Lowest energy at 6 flux quanta per cell in a hexagonal lattice with plane group p31m

A spinless charge in the infinite plane has H = (−i∇ − A)² + V, with

V = 0.1 C₁ − 0.2 C₂ − 0.1 C₃
C₁ = cos(2x − y) + cos(x − 2y) + cos(x + y)
C₂ = sin(2x − y) − sin(x − 2y) − sin(x + y)
C₃ = cos 2x + cos 2y + cos(2x − 2y)

The coordinates are the phases bᵢ·r of the cell's reciprocal basis, so ∇² = ∂x² + ∂x∂y + ∂y², with energies in units of ħ²b₁²/2m. Reciprocal vectors G = (h, j) have integer entries, and |G|² = h² + hj + j². Lengths are in units of 1/b₁. The field B = curl A is uniform, and B times the cell's area is 2π × 6. Bound the bottom E₀ of the spectrum.

Bounds are rounded outwards (lower ones down, upper ones up) unless marked ≈, and the factors exp(−X/2) and √(1 − exp(−X)) below are rounded up. Percentages come from the printed numbers.

The cell's area is 4π²/√0.75, so B ≈ 0.8269933, and without V the Landau levels are (2n + 1)B. Term by term V ≥ −(0.1×3 + 0.2×3 + 0.1×3) = −1.2, and subdividing the cell proves V ≥ v = −0.726. Hence E₀ ≥ B + v ≥ 0.100. By the diamagnetic inequality, E₀ is also at least its value with no field, which plane waves put above −0.031. To mix the two, let K = (−i∇ − A)² ≥ B and write H = 0.8K + (0.2K + V). The bracket is at least the bottom of −0.2∇² + V, which plane waves put above −0.171. So E₀ ≥ 0.8B − 0.171 ≥ 0.490, better than either.

Let P project on the lowest Landau level. It turns a wave exp(iG·r) into exp(−X/2) times a unitary, with X = |G|²/2B. These are the waves of V and V²:

wave | G² | sum of coefficients' sizes ≤ | X | exp(−X/2) ≤
C₁ | 3 | 3 | 1.814 | 0.404
C₂ | 3 | 3 | 1.814 | 0.404
C₃ | 4 | 3 | 2.42 | 0.299
C₄ = cos x + cos y + cos(x − y) | 1 | 3 | 0.6046 | 0.740
C₅ = cos(3x − 2y) + cos(3x − y) + cos(2x − 3y) + cos(2x + y) + cos(x − 3y) + cos(x + 2y) | 7 | 6 | 4.23 | 0.121
C₆ = sin(3x − 2y) + sin(3x − y) − sin(2x − 3y) − sin(2x + y) − sin(x − 3y) − sin(x + 2y) | 7 | 6 | 4.23 | 0.121
C₇ = cos 3x + cos 3y + cos(3x − 3y) | 9 | 3 | 5.44 | 0.066
C₈ = cos(4x − 2y) + cos(2x − 4y) + cos(2x + 2y) | 12 | 3 | 7.26 | 0.027
C₉ = sin(4x − 2y) − sin(2x − 4y) − sin(2x + 2y) | 12 | 3 | 7.26 | 0.027
C₁₀ = cos(4x − 3y) + cos(4x − y) + cos(3x − 4y) + cos(3x + y) + cos(x − 4y) + cos(x + 3y) | 13 | 6 | 7.86 | 0.020
C₁₁ = sin(4x − 3y) + sin(4x − y) − sin(3x − 4y) − sin(3x + y) − sin(x − 4y) − sin(x + 3y) | 13 | 6 | 7.86 | 0.020
C₁₂ = cos 4x + cos 4y + cos(4x − 4y) | 16 | 3 | 9.67 | 0.008

So ‖PVP‖ ≤ 0.3×0.404 + 0.6×0.404 + 0.3×0.299 = 0.4533. Each wave leaks out of the level with amplitude √(1 − exp(−X)), so the squared coupling to higher levels is at most (0.3×0.915 + 0.6×0.915 + 0.3×0.955)² ≤ 1.233. It's also at most ‖PV²P‖, and
V² = 0.09 − 0.03 C₁ + 0.04 C₂ + 0.01 C₃ − 0.02 C₄ − 0.01 C₅ − 0.02 C₆ + 0.05 C₇ − 0.005 C₈ − 0.02 C₉ − 0.01 C₁₀ + 0.02 C₁₁ + 0.005 C₁₂
makes that at most 0.09 + 0.09×0.404 + 0.12×0.404 + 0.03×0.299 + 0.06×0.74 + 0.06×0.121 + 0.12×0.121 + 0.15×0.066 + 0.015×0.027 + 0.06×0.027 + 0.06×0.02 + 0.12×0.02 + 0.015×0.008 ≤ 0.266. The two blocks of H are at least B − 0.4533 ≥ 0.3736 and 3B + v ≥ 1.7549. The 2×2 matrix with that diagonal and squared coupling 0.266 gives E₀ ≥ 0.202, which is no improvement. From above, the level's Gaussian state damps each wave by exp(−X). Centred at (0, 4/3)π, where C₁ ≈ −1.50, C₂ ≈ 2.60 and C₃ ≈ 0, it gives E₀ ≤ 0.718.

The unitaries for (1, 0) and (0, 1) commute up to exp(±2πi × 1/6), so they reduce to 6×6 clock and shift matrices, times phases exp(iθ₁) and exp(iθ₂). Now let P keep N levels. At each θ, Ritz's method gives an upper bound. Any E < (2N + 1)B + v is a lower one if no eigenvalue falls below it on subtracting [PV²P − (PVP)²]/[(2N + 1)B + v − E] (Schur). The best state's energy is stationary in θ, so a grid of half-spacing δ misses it by at most ½Σ|V(G)|(|h| + |j|)²δ² ≈ 3.66δ², an allowance that the lower bounds include.

N | (2N + 1)B + v | E₀ ≥ | E₀ ≤ | width/(B − E₀) | allowance for θ | time
1 | 1.75 | 0.579 | 0.663 | 44% | 0.00034 | 0.3 s
2 | 3.41 | 0.627 | 0.663 | 19% | 0.00034 | 0.4 s
4 | 6.72 | 0.63458 | 0.63541 | 0.43% | 3.8×10⁻⁵ | 0.5 s
8 | 13.33 | 0.634871 | 0.634930 | 0.031% | 3.8×10⁻⁵ | 1.6 s
14 | 23.26 | 0.634872 | 0.634912 | 0.021% | 3.8×10⁻⁵ | 3.9 s

So 0.634872 ≤ E₀ ≤ 0.634912, and the lattice lowers the energy by between 0.192081 and 0.192122. The lowest level's upper bound alone finds 85% of the proved 0.192081. At other fields:

flux quanta | B | E₀ | B − E₀
0 | 0 | [−0.031, −0.030] | [0.030, 0.031]
3 | 0.4135 | [0.316, 0.317] | [0.096, 0.098]
6 | 0.8269933 | [0.634872, 0.634912] | [0.192081, 0.192122]
12 | 1.65399 | [1.342, 1.344] | [0.309, 0.312]